The ground-state spin of spins 3/2 on a three-bladed propeller of triangles

All 7 sites have spin s = 3/2. H = Σ J Sᵢ·Sⱼ over 9 bonds:
J = 3 on 2–3, 4–5, 6–7
J = 1 on 1–2, 1–3, 1–4, 1–5, 1–6, 1–7
Without diagonalizing, which total spin from 1/2 to 21/2 has the least energy E(S)? M is the total Sᶻ.

Bounds are rounded outwards (lower ones down, upper ones up). Differences and the percentage come from the printed bounds.

Lieb–Mattis fails on the loop 1–2–3–1, with its 3 antiferromagnetic bonds. A best collinear state turns 2, 4, 6 down and frustrates 1–3, 1–5, 1–7, for an energy −33.75 + 2×6.75 = −20.25 and |M| = 3/2.

S(A) sums the spins on the sites A, and a ⊗ b → c gives the sizes of two spins and of their sum. In a coupled state Sᵢ acts as gᵢS(A) (projection theorem), with g = 1 at first. Joining A to B adds the energy K times the product S(A)·S(B), where K = Σ J gᵢgⱼ over the bonds between them:
  S₄ with S₅, 3/2 ⊗ 3/2 → 0: product (0 − 3.75 − 3.75)/2 = −3.75, K = 3, energy −11.25.
  S₂ with S₃, 3/2 ⊗ 3/2 → 0: product (0 − 3.75 − 3.75)/2 = −3.75, K = 3, energy −11.25.
  S₆ with S₇, 3/2 ⊗ 3/2 → 0: product (0 − 3.75 − 3.75)/2 = −3.75, K = 3, energy −11.25.
So min E ≤ −3×11.25 = −33.75, with S = 3/2 carried by S₁. DMRG finds nothing lower, which leaves E(3/2) ≤ −33.75. Any sector with a lower bound above that is out.

Split H − 3M into solvable pieces, whose minima add up to a lower bound. M′ is a piece's own M:
  2 S₂·S₃ − 2M′ is least at 3/2 ⊗ 3/2 → 0: 2×(−3.75) − 2×0 = −7.5; likewise S₄·S₅ and S₆·S₇
  0.5 S(1,2,3)² − M′ is least at spin 1/2: 0.5×0.75 − 1×(1/2) = −0.125; likewise S(1,4,5)² and S(1,6,7)²
Bonds in several pieces get their full J: 2 + 1 = 3 on 2–3 (and bonds equivalent by symmetry). The pieces' fields total 3×1 = 3 on 1; 2 + 1 = 3 on 2…7. Subtract the squares' s(s+1) terms, 16.875. The sum is −3×7.5 − 3×0.125 − 16.875 = −39.75, so at M = S, E(S) ≥ −39.75 + 3S. That reaches −33.75 at S ≈ 2.00, and excludes S ≥ 5/2.

A moment bound minimizes ⟨H⟩ requiring only ⟨O†O⟩ ≥ 0 for spin polynomials O of a given degree (at degree 3, scalars and vectors on connected sites), and that S² acts as S(S+1) in the moments used. Optimality adds two facts about a sector's lowest state: ⟨[H, Sᵢ·Sⱼ×Sₖ]⟩ = 0, and ⟨[O, [H, O]]⟩ ≥ 0 for O = Σ c Sᵢ·Sⱼ. Certified bounds on E(S) (costs are for S = 3/2):
S | multiplets | degree 1 (3 moments, <0.1 s) ≥ | degree 2 (20, <0.1 s) ≥ | + optimality (20, <0.1 s) ≥ | + degree 3 (52, 0.2 s) ≥ | trial ≤
1/2 | 210 | −35.251 | −34.249 | −34.249 | −34.225 | −33.249
3/2 | 364 | −33.751 | −33.751 | −33.751 | −33.751 | −33.750
5/2 | 426 | −31.251 | −30.250 | −30.250 | −30.199 | −29.249
At S = 1/2 the degree 3 minimization didn't converge, so that bound holds but may be needlessly low.
The spins not listed are already excluded.

Degree 1 removes none; degree 2 removes none; optimality removes none; degree 3 removes none. E(3/2) is enclosed to 0.001 (0.0030% of 33.75). The bounds don't decide between S = 1/2 and 3/2. The trial energy for S = 1/2 is 0.501 above that for 3/2, and E(1/2) is enclosed to 0.976.

Uncertified mean ⟨Sᶻᵢ⟩ at M = S = 3/2 in the last relaxation (trial state in brackets): 1.50 (1.50) on {1}, 0.00 (0.00) on {2…7}.